Closed-form bounds for a benzenoid C₃₀H₁₈ hydrocarbon of seven rings in the Hubbard model

The molecule is C₃₀H₁₈, with the SMILES c1ccc2cc3c(ccc4ccc5c6ccc7ccccc7c6ccc5c43)cc2c1. Its 30 carbons, numbered in that order, have one π orbital each, and the 36 bonds are 1–2–…–27, 28–29–30, 1–30, 4–29, 6–27, 7–28, 10–27, 13–26, 14–23 and 17–22. The Hamiltonian is H = −t Σ hᵢⱼ + U Σ nᵢ↑nᵢ↓, where hᵢⱼ = Σσ (c†ᵢσ cⱼσ + h.c.) hops along a bond. Here t = 1 and U = 2, so energies are in units of t.

We bracket E₀, the lowest energy of this finite lattice model with 30 π electrons, from the bond graph and its spectrum. Working figures are rounded, while bounds come from interval arithmetic.

Bounds are rounded outwards (lower ones down, upper ones up), and working figures to the nearest. Gaps and percentages come from the printed bounds, and a percentage after “at least” is rounded down.

The graph is bipartite, with the 15 atoms 1, 3, 5, 7, 9, 11, 13, 15, 17, 19, 21, 23, 25, 27 and 29 on one sublattice and 15 on the other, so by Lieb's theorem the ground state has spin 0. Its adjacency matrix A has no zero eigenvalues, and the eigenvalues are ±x, where y = x² solves y¹⁵ − 36y¹⁴ + 576y¹³ − … − 841 = 0. So x = 2.574, 2.415, 2.209, 1.951, 1.663, 1.571, 1.454, 1.353, 1.272, 1.128, 1, 0.883, 0.738, 0.538 and 0.419. Dropping the repulsion gives E₀ ≥ −2Σx ≥ −42.336.

At half filling the repulsion equals Σ(nᵢ − 1)². Give each atom all of its repulsion and half of each hop. Its d neighbours act as one orbital with hopping √d/2, so that star's lowest energy is 0.5 − √(0.25 + d). With 18 of degree 2 and 12 of degree 3, E₀ ≥ −18×1.0000 − 12×1.3028 = −33.6336.

Langer and Mattis's bound splits H − 15 by spin, into two copies of Tσ + 0.5Σsᵢ(nᵢσ − ½), where Tσ is one spin's hopping and sᵢ = 2nᵢ,−σ − 1 = ±1 is conserved. With s the diagonal matrix of those signs, each is at least −½tr√(A² + 0.25 − 0.5(As + sA)). Changing sign on one sublattice reverses only the last term, so by concavity it can be dropped:
E₀ ≥ 15 − tr√(A² + 0.25) ≈ 15 − 2(2.622 + 2.466 + 2.265 + 2.014 + 1.737 + 1.649 + 1.538 + 1.442 + 1.367 + 1.234 + 1.118 + 1.015 + 0.891 + 0.734 + 0.652) = −30.488, and the certified bound is E₀ ≥ −30.488.

Counting closed walks avoids the eigenvalues. From tr A² = 72, Jensen's inequality gives E₀ ≥ 15 − 30√(12/5 + 0.25) ≥ −33.837. The graph has 36 bonds, 54 two-bond paths, 82 three-bond paths, 12 three-armed stars and seven 6-cycles, so tr A⁴ = 2×36 + 4×54 = 288 and tr A⁶ = 2×36 + 12×54 + 6×82 + 12×12 + 12×7 = 1440. The Gauss rule with these moments of y = x² has nodes at the roots of 2y² − 13y + 12, 1.114 and 5.386, with weights 20.969 and 9.031. It can only overestimate √(y + 0.25), whose fourth derivative is negative, so E₀ ≥ −30.930, which recovers 87% of the 3.349 that Jensen lost.

From above, the free determinant has double occupancy 1/4 on each atom, so E₀ ≤ 15 − 2Σx ≤ −27.335.

The free determinant Φ can also be mixed with Σ(nᵢ↑ − ½)(nᵢ↓ − ½)Φ. Φ's bond orders pᵢⱼ = (sign A)ᵢⱼ run from 0.470 on 6–27 to 0.775 on 8–9. Before rounding, they have Σp⁴ = 5.072 over all pairs and Σp³ = 7.841 over bonds. By Wick's theorem the new state has norm² v = (30 + 2×5.072)/16 = 2.509, and lies (42.336 + 2×7.841)/(4v) = 5.781 above Φ. This two-state mixture has about −27.336 + 2.8905 − √(2.8905² + 4v), and gives E₀ ≤ −28.733.

With the two-state mixture, −30.488 ≤ E₀ ≤ −28.733, a gap of 6.1% of that state's binding energy from separate atoms. A matrix-product state of bond dimension 200 reaches −29.233, so at least 28% of that gap is on the upper side. Redoing the closed-form constructions at other U gives:

U | E₀ ≥ | ≤ free determinant | ≤ two-state mixture | gap to the best of these
0.25 | −40.515 | −40.460 | −40.487 | 0.069%
0.5 | −38.800 | −38.585 | −38.691 | 0.28%
1 | −35.676 | −34.835 | −35.240 | 1.2%
3 | −26.410 | −19.835 | −22.506 | 17%
4 | −23.157 | −12.335 | −16.408 | 41%